Weighted clusters for the spin-1 XXZ model on a modulated honeycomb lattice, J = (1, 0.8, 1, 0.4), Δ = 3

Spins 1 sit on an infinite honeycomb lattice with a periodic pattern of couplings. Its 2D cell has four sites (A1, A2, B1, B2), and B1(−1,0) is B1 shifted by (−1,0) cells. Each cell's six bonds form four symmetry classes:
class 1, J₁ = 1: A1–A2 (making dimers)
class 2, J₂ = 0.8: A1–B1(−1,0), A2–B2 (making dimers)
class 3, J₃ = 1: A1–B1, A2–B2(−1,0) (making dimers)
class 4, J₄ = 0.4: B1–B2(0,−1) (making dimers)
H = Σ J (SˣᵢSˣⱼ + SʸᵢSʸⱼ + Δ SᶻᵢSᶻⱼ) counts each bond once, with Δ = 3 and ħ = 1. Bound the ground-state energy per site, e.

Bounds are rounded outwards (lower ones down, upper ones up), and the levels in the term-by-term sum down. Unless stated otherwise, gaps and percentages come from the printed numbers.

Let t₁, t₂, t₃, t₄ be the means of ⟨SˣSˣ + SʸSʸ⟩ over each class and z₁, z₂, z₃, z₄ those of ⟨SᶻSᶻ⟩ over each class. Then e = 0.25 t₁ + 0.4 t₂ + 0.5 t₃ + 0.1 t₄ + 0.75 z₁ + 1.2 z₂ + 1.5 z₃ + 0.3 z₄. One bond splits by its total Sᶻ, with levels −1.5 ± √4.25, −3, −1, 1, 3 in classes 1 and 3; −1.2 ± √2.72, −2.4, −0.8, 0.8, 2.4 in class 2; −0.6 ± √0.68, −1.2, −0.4, 0.4, 1.2 in class 4. Term by term, e ≥ −(3/4) × 3.5616 − (1/2) × 2.8493 − (1/4) × 1.4247 > −4.4521.

Any state bounds e from above. These repeat a unit along the given cell vectors, perhaps with commuting or disjoint gates on top, so that interval arithmetic can evaluate them on the infinite lattice.
optimized unit | repeated by | e ≤
four unentangled spins | (1,0) (0,1) | −3.75 + 10⁻⁶
four spins with 6 commuting gates exp(−iθSᶻSᶻ), one a bond, in local axes | (1,0) (0,1) | −3.8372
one 8-site cluster | (2,0) (0,1) | −3.8228
one 8-site cluster joined by two 3-site and one 2-site gate | (2,0) (0,1) | −3.8374

For Anderson's cluster bound, spread one cell's total couplings, 1 for t₁, 1.6 for t₂, 2 for t₃, 0.4 for t₄, 3 for z₁, 4.8 for z₂, 6 for z₃ and 1.2 for z₄, over the matching terms in a cluster, to make an operator W. Averaged over its symmetry copies, ⟨W⟩ = 4e in the ground state, so e ≥ λ/4 for its lowest eigenvalue λ. The weights can be tuned, and other terms added with weights that cancel over equivalent places, since neither changes that average. These are four of 28 clusters tried with tuned weights, each the best trade-off of bound and simplicity in its size range, except III, picked as a weaker contrast:
I, a class-2 bond with its four neighbours: A1, B1(−1,0), A1(−1,0), B1, A2, B2(−1,−1)
II, a class-2 bond with its four neighbours and one further site: A1, B1(−1,0), A1(−1,0), B1, A2, B2(−1,−1), A1(1,0)
III, B1 with its three neighbours and three further sites: B1, B2(0,−1), A1, A1(1,0), A2(0,−1), A2(1,−1), A2(1,0)
IV, A1 with its three neighbours and five further sites: A1, A2, B1(−1,0), B1, B2(−1,0), B2, A1(−1,0), A1(1,0), B2(−1,−1)

The table has certified lower bounds on e, with the number of free weights in brackets. The gap is from a row's best bound to the best trial state's energy, relative to that energy's magnitude, 3.8374.
cluster | sites | bonds by class | equal weights | tuned weights | added one- and two-site terms | added three-site terms | gap | seconds
I | 6 | 1+1+2+1 | −3.8725 | −3.8692 (2) | −3.8421 (7) | none free | 0.12% | 0.6
II | 7 | 1+2+2+1 | −3.8909 | −3.8570 (4) | −3.8410 (14) | −3.8410 (21) | 0.094% | 2
III | 7 | 1+2+2+1 | −3.9189 | −3.9030 (4) | −3.8969 (23) | −3.8969 (93) | 1.6% | 2
IV | 9 | 1+3+3+1 | −3.8754 | −3.8464 (8) | −3.8397 (40) | not run | 0.060% | 63
On IV, tuned weights close 76% of the gap from −3.8754 and added one- and two-site terms 18%. The 6 sites of I beat the 7 of III by 0.0548.

Number the sites of II from 1 to 7. Each row's terms share its weight evenly.
for | terms | equal weight | mean in a ground state of that W | tuned weight
t₁ | 1–5 | 1 | −0.245 | 1
t₂ | 1–2 | 0.8 | −0.131 | 1.1
t₂ | 4–7 | 0.8 | −0.303 | 0.5
t₃ | 1–4 | 1 | −0.191 | 1.4
t₃ | 2–3 | 1 | −0.307 | 0.6
t₄ | 2–6 | 0.4 | −0.125 | 0.4
z₁ | 1–5 | 3 | −0.972 | 3
z₂ | 1–2 | 2.4 | −0.945 | 4.8
z₂ | 4–7 | 2.4 | −0.969 | 0
z₃ | 1–4 | 3 | −0.949 | 6
z₃ | 2–3 | 3 | −0.969 | 0
z₄ | 2–6 | 1.2 | −0.968 | 1.2
Equal weights let t₂ be −0.303 on 4–7 but −0.131 on the equivalent 1–2. Tuning gives these two terms the weights 0.50 and 1.1, and both means become −0.156 in a mixture of the tuned W's lowest states. For total Sᶻ = 0, 1, 2, 3, 4, W's lowest levels are −15.4309, −15.4295, −15.3868, −15.3257, −14.1409, and no other sector goes below the least of them. With these rounded weights, interval Cholesky factorization proves W ≥ −15.4310, so e ≥ −3.8578. The table's −3.8570 comes from a separate certificate, with the weights tuned to seven decimals.

That optimum still tells apart operators that the lattice makes equivalent. Added terms equalize the sets (a) and (b) in turn, each the best of up to four tried, using five of the ten further free weights.
set | added terms | mean just before its turn | weight
(a) | (Sᶻ₁)² | 0.978 | −2.9
(a) | (Sᶻ₃)² | 0.983 | 0.1
(a) | (Sᶻ₅)² | 0.994 | 2.8
(a) | (Sᶻ₇)² | 0.974 | 0
(b) | (Sᶻ₂)² | 0.985 | −5.9
(b) | (Sᶻ₄)² | 0.986 | 4.8
(b) | (Sᶻ₆)² | 0.998 | 1.1
The twelve earlier weights are now 1, 1.5, 0.1, 1, 1, 0.4, 3, 4.8, 0, 5.8, 0.2, 1.2. With this rounding, W ≥ −15.3688, so e ≥ −3.8422, a gain of 0.0156. With unrounded weights, the two steps bring 74% and 26% of the gain. The table's −3.8410 comes from a separate certificate, with all 14 free weights tuned to seven decimals.

The best lower bound is the table's entry for IV with added one- and two-site terms, whose certificate isn't printed. So −3.8397 ≤ e ≤ −3.8374, which is 0.0874 to 0.0897 below the unentangled state's −3.75. Quantum Monte Carlo on 960 sites at temperature 1/20 gives an uncertified −3.8391 ± 0.0007.
uncertified mean | optimum of cluster IV | best trial state | difference × coefficient in e
t₁ | −0.1481 | −0.1467 | 0.0004
t₂ | −0.1301 | −0.1287 | 0.0006
t₃ | −0.1708 | −0.1687 | 0.0011
t₄ | −0.0727 | −0.0338 | 0.0039
z₁ | −0.9718 | −0.9723 | −0.0004
z₂ | −0.9747 | −0.9758 | −0.0013
z₃ | −0.9778 | −0.9788 | −0.0015
z₄ | −0.9761 | −0.9769 | −0.0002
The last column adds up to 0.0026, which differs from cluster IV's gap of 0.0023 owing to rounding.

Retuning cluster II, without added terms, at other values of Δ gives these bounds, beside some of its uncertified means:
Δ | e ≥ | z₁ | z₂ | z₃ | z₄
0 | −1.3865 | −0.14 | −0.12 | −0.16 | −0.10
1 | −1.6526 | −0.43 | −0.42 | −0.47 | −0.41
2 | −2.6630 | −0.95 | −0.91 | −0.93 | −0.95
4 | −5.0798 | −0.99 | −0.98 | −0.98 | −0.99
5 | −6.3137 | −0.99 | −0.99 | −0.99 | −0.99
7 | −8.7955 | −1.00 | −0.99 | −0.99 | −1.00
Used as a trial state at another Δ, the original ground state has energy e + (0.25 z₁ + 0.4 z₂ + 0.5 z₃ + 0.1 z₄)(Δ − 3), which can't be below that row's bound. Since e ≤ −3.8374, Δ = 5 gives 0.25 z₁ + 0.4 z₂ + 0.5 z₃ + 0.1 z₄ ≥ (−6.3137 + 3.8374)/2 ≥ −1.239 and Δ = 2 gives 0.25 z₁ + 0.4 z₂ + 0.5 z₃ + 0.1 z₄ ≤ (−2.6630 + 3.8374)/(−1) ≤ −1.174.